Band minimum with Rashba spin–orbit coupling and a Zeeman term, in a square lattice with plane group p4mm

A spin-½ particle in the infinite plane has H = p² + p₁σy − p₂σx + 0.4 σz + V, where p₁ and p₂ are the components of −i∇ along ∇x and across it (on the side of ∇y), and

V = −0.5 C₁ − 0.3 C₂ + 0.4 C₃
C₁ = cos x + cos y
C₂ = cos 2x cos y + cos x cos 2y
C₃ = cos 2x cos 2y

Lengths are in units of a/2π and energies of (2πħ/a)²/2m, for a square of side a. Reciprocal vectors G = (h, j) have integer entries, and |G|² = h² + j². Bound its least energy E₁ over all Bloch vectors.

Bounds are rounded outwards (lower ones down, upper ones up), and squared distances are rounded up. Percentages come from the printed numbers.

Term by term V ≥ −(0.5×2 + 0.3×2 + 0.4×1) = −2, and subdividing the cell proves V ≥ v = −1.21. First bound E₀, the least energy of p² + V, whose eigenfunction is positive and so fully symmetric.

function | t = p² | mean square
f₁ = 1 | 0 | 1
f₂ = cos x + cos y | 1 | 1
f₃ = cos x cos y | 2 | 1/4
f₄ = cos 2x + cos 2y | 4 | 1
f₅ = cos 2x cos y + cos x cos 2y | 5 | 1/2
f₆ = cos 2x cos 2y | 8 | 1/4
f₇ = cos 3x cos y + cos x cos 3y | 10 | 1/2
f₈ = cos 3x cos 2y + cos 2x cos 3y | 13 | 1/2

C₁f₁ = f₂
C₂f₁ = f₅
C₃f₁ = f₆
Vf₁ = −0.5 f₂ − 0.3 f₅ + 0.4 f₆
C₁f₂ = f₁ + 2 f₃ + (1/2) f₄
C₂f₂ = f₃ + (1/2) f₄ + f₆ + (1/2) f₇
C₃f₂ = (1/2) f₅ + (1/2) f₈
Vf₂ = −0.5 f₁ − 1.3 f₃ − 0.4 f₄ + 0.2 f₅ − 0.3 f₆ − 0.15 f₇ + 0.2 f₈

Orthogonal to f₁ and f₂, p² + V ≥ t + v ≥ 2 − 1.21 = 0.79. So E = −0.299 is a lower bound if the Schur complement of p² + V − E on f₁ and f₂ is nonnegative. Each other function lowers that by at most the product of its couplings over t + v − E, which leaves [[a, b], [b, c]], with
a = 0.299 − 0.045/4.089 − 0.04/7.089 ≥ 0.2823
c = 1.299 − 0.4225/1.089 − 0.16/3.089 − 0.02/4.089 − 0.0225/7.089 − 0.01125/9.089 − 0.02/12.089 ≥ 0.8482
|b| = |−0.5 + 0.03/4.089 + 0.03/7.089| ≤ 0.4885
As a > 0 and ac ≥ b², E₀ ≥ −0.299. From above, f₁ + u f₂ has energy (−u + u²)/(1 + u²), and u = 0.41 gives E₀ ≤ −0.207. More functions give −0.2530 ≤ E₀ ≤ −0.2529.

Without V the least energy is min [p² − √(p² + 0.16)] = −0.41, so E₁ ≥ −1.620. Multiplying the minimizing spinor plane wave by that eigenfunction gives E₁ ≤ E₀ − 0.41 ≤ −0.662. Completing squares, H = (p₁ + 0.5σy)² + (p₂ − 0.5σx)² − 0.5 + 0.4σz + V. A gauge field, even a matrix one, can't bring the kinetic energy below that of the spinor's modulus, so this diamagnetic inequality gives E₁ ≥ E₀ − 0.5 − 0.4 ≥ −1.153. Or give a share s of p² to the spin terms and the rest to V, and add the two parts' least energies. These rows include the best of s = 0.1, 0.2, …, 0.9:

s | spin part ≥ | lattice part ≥ | E₁ ≥
0.3 | −0.882 | −0.346 | −1.228
0.5 | −0.580 | −0.447 | −1.027
0.7 | −0.470 | −0.602 | −1.072

V's symmetries, with the spin turned to match and time reversed for each reflection, leave 1/8 of the zone, a triangle with corners Γ = (0, 0), X = (1/2, 0) and M = (1/2, 1/2). Keep 138 spinor waves, and use H ≥ p² − |p| − 1.61 on the rest, with |p| ≥ |G| − max |k|, in a Schur complement at energy 0.5, to get a lower matrix. Cut the domain into cells, and let μ be the lower matrix's least eigenvalue at k, which is at most the lowest band there. For any point c, μ − |k − c|² is concave in k, so its least value at the corners bounds the whole cell. With rounded entries, eight triangles give E₁ ≥ −0.855:

corners | μ there | c | squared distance to c | least difference
Γ, (1/4, 0), (1/8, 1/8) | −0.817, −0.825, −0.821 | (0.14, 0) | 0.020, 0.013, 0.016 | −0.838
(1/8, 1/8), (1/4, 0), (1/4, 1/4) | −0.821, −0.825, −0.831 | (0.25, 0.14) | 0.016, 0.020, 0.013 | −0.845
(1/4, 0), (3/8, 1/8), (1/4, 1/4) | −0.825, −0.831, −0.831 | (0.26, 0.14) | 0.020, 0.014, 0.013 | −0.845
(1/4, 0), X, (3/8, 1/8) | −0.825, −0.832, −0.831 | (0.39, 0.01) | 0.020, 0.013, 0.014 | −0.845
(1/4, 1/4), (3/8, 1/8), (1/2, 1/4) | −0.831, −0.831, −0.836 | (0.38, 0.25) | 0.017, 0.016, 0.015 | −0.851
(1/4, 1/4), (1/2, 1/4), (3/8, 3/8) | −0.831, −0.836, −0.837 | (0.38, 0.26) | 0.017, 0.015, 0.014 | −0.851
(3/8, 1/8), X, (1/2, 1/4) | −0.831, −0.832, −0.836 | (0.5, 0.13) | 0.016, 0.017, 0.015 | −0.851
(3/8, 3/8), (1/2, 1/4), M | −0.837, −0.836, −0.840 | (0.5, 0.38) | 0.016, 0.017, 0.015 | −0.855

Ritz's value at M gives E₁ ≤ −0.839061. The slack is the distance to the best upper bound, as a share of E₀ − E₁ ≈ 0.586. Now bisect the worst cell repeatedly, each half keeping its parent's bound if that is better. Here the corner values and distances aren't rounded.

method | E₁ ≥ | slack | time
diamagnetic | −1.153 | 54% | –
sharing, s = 0.5 | −1.027 | 32% | –
one triangle | −0.953 | 19% | 15 ms
eight triangles | −0.853 | 2.4% | 0.2 s
30 triangles | −0.83969 | 0.11% | 0.7 s
120 triangles | −0.839075 | 0.0024% | 2.8 s

So −0.839075 ≤ E₁ ≤ −0.839061. At Γ the band is at least −0.817, so the minimum isn't there. The spin terms gain between 1.42 and 1.43 times what they do without V. At other couplings:

spin–orbit terms times | E₀ − E₁ | without V | a near-best k
0.5 | [0.431, 0.432] | 0.400 | (0, 0)
1 | [0.586, 0.587] | 0.410 | (0.50, 0.50)
1.5 | [0.920, 0.921] | 0.634 | (0.50, 0.50)